Confinement by zero-point motion across flat valleys

(a) A particle in four dimensions has H = −∇² + V with V = 2x²y² + y²z²/2 + y²u²/2 + 18z²u² (ħ²/2m = 1). E₀ is its lowest energy. V vanishes along every axis. Show that the spectrum is discrete all the same, and enclose E₀.
(b) As in (a), with V = 2x²y² + 18y²z² + y²u²/2 + 18z²u².

Bounds are rounded outwards (lower ones down, upper ones up), and the constant 1.018 is rounded down. Percentage gaps come from the rounded numbers as printed.

(a) Split each term 2kx²y² of V into equal halves. One borrows a share s of y's kinetic energy, with −s∂²/∂y² + kx²y² ≥ √(sk)|x|, and the other borrows likewise from x. What is left separates, and −μ∂²/∂x² + g|x| ≥ 1.018(μg²)^(1/3) by the first zero of Ai′. That operator has a discrete spectrum, so H has too.

Let x lend 25/36, y lend 1/9, z lend 1/4 and u lend 1/4 to each term that contains it. Then
  x: μ = 1 − (25/36) = 11/36, g = √((1/9)·1) = 1/3, μg² = 11/324
  y: μ = 1 − 3(1/9) = 2/3, g = √((25/36)·1) + √((1/4)·(1/4)) + √((1/4)·(1/4)) = 5/6 + 1/4 + 1/4 = 4/3, μg² = 32/27
  z: μ = 1 − 2(1/4) = 1/2, g = √((1/9)·(1/4)) + √((1/4)·9) = 1/6 + 3/2 = 5/3, μg² = 25/18
  u: μ = 1 − 2(1/4) = 1/2, g = √((1/9)·(1/4)) + √((1/4)·9) = 1/6 + 3/2 = 5/3, μg² = 25/18
so E₀ ≥ 1.018[(11/324)^(1/3) + (32/27)^(1/3) + (25/18)^(1/3) + (25/18)^(1/3)] > 3.67.

Upper bound. Let ψ² be Gaussian with variances (α, β, δ, ε) and mean 0, so that its kinetic energy is 1/(4α) + 1/(4β) + 1/(4δ) + 1/(4ε). Here ⟨V⟩ = 2αβ + βδ/2 + βε/2 + 18δε. With α = 1/2, β = 1/2, δ = 1/4 and ε = 1/4, E₀ ≤ (1/2 + 1/2 + 1 + 1) + (1/2 + 1/16 + 1/16 + 9/8) = 19/4 = 4.75.

So 3.67 ≤ E₀ ≤ 4.75, a gap of 23% of the upper bound.

(b) Let x lend 9/25, y lend 4/25, z lend 9/25 and u lend 4/25 to each term that contains it. Then
  x: μ = 1 − (9/25) = 16/25, g = √((4/25)·1) = 2/5, μg² = 64/625
  y: μ = 1 − 3(4/25) = 13/25, g = √((9/25)·1) + √((9/25)·9) + √((4/25)·(1/4)) = 3/5 + 9/5 + 1/5 = 13/5, μg² = 2197/625
  z: μ = 1 − 2(9/25) = 7/25, g = √((4/25)·9) + √((4/25)·9) = 6/5 + 6/5 = 12/5, μg² = 1008/625
  u: μ = 1 − 2(4/25) = 17/25, g = √((4/25)·(1/4)) + √((9/25)·9) = 1/5 + 9/5 = 2, μg² = 68/25
so E₀ ≥ 1.018[(64/625)^(1/3) + (2197/625)^(1/3) + (1008/625)^(1/3) + (68/25)^(1/3)] > 4.63.

Upper bound. Here ⟨V⟩ = 2αβ + 18βδ + βε/2 + 18δε. With α = 2/3, β = 1/4, δ = 1/6 and ε = 1/4, E₀ ≤ (3/8 + 1 + 3/2 + 1) + (1/3 + 3/4 + 1/32 + 3/4) = 551/96 < 5.74.

So 4.63 ≤ E₀ ≤ 5.74, a gap of 19% of the upper bound.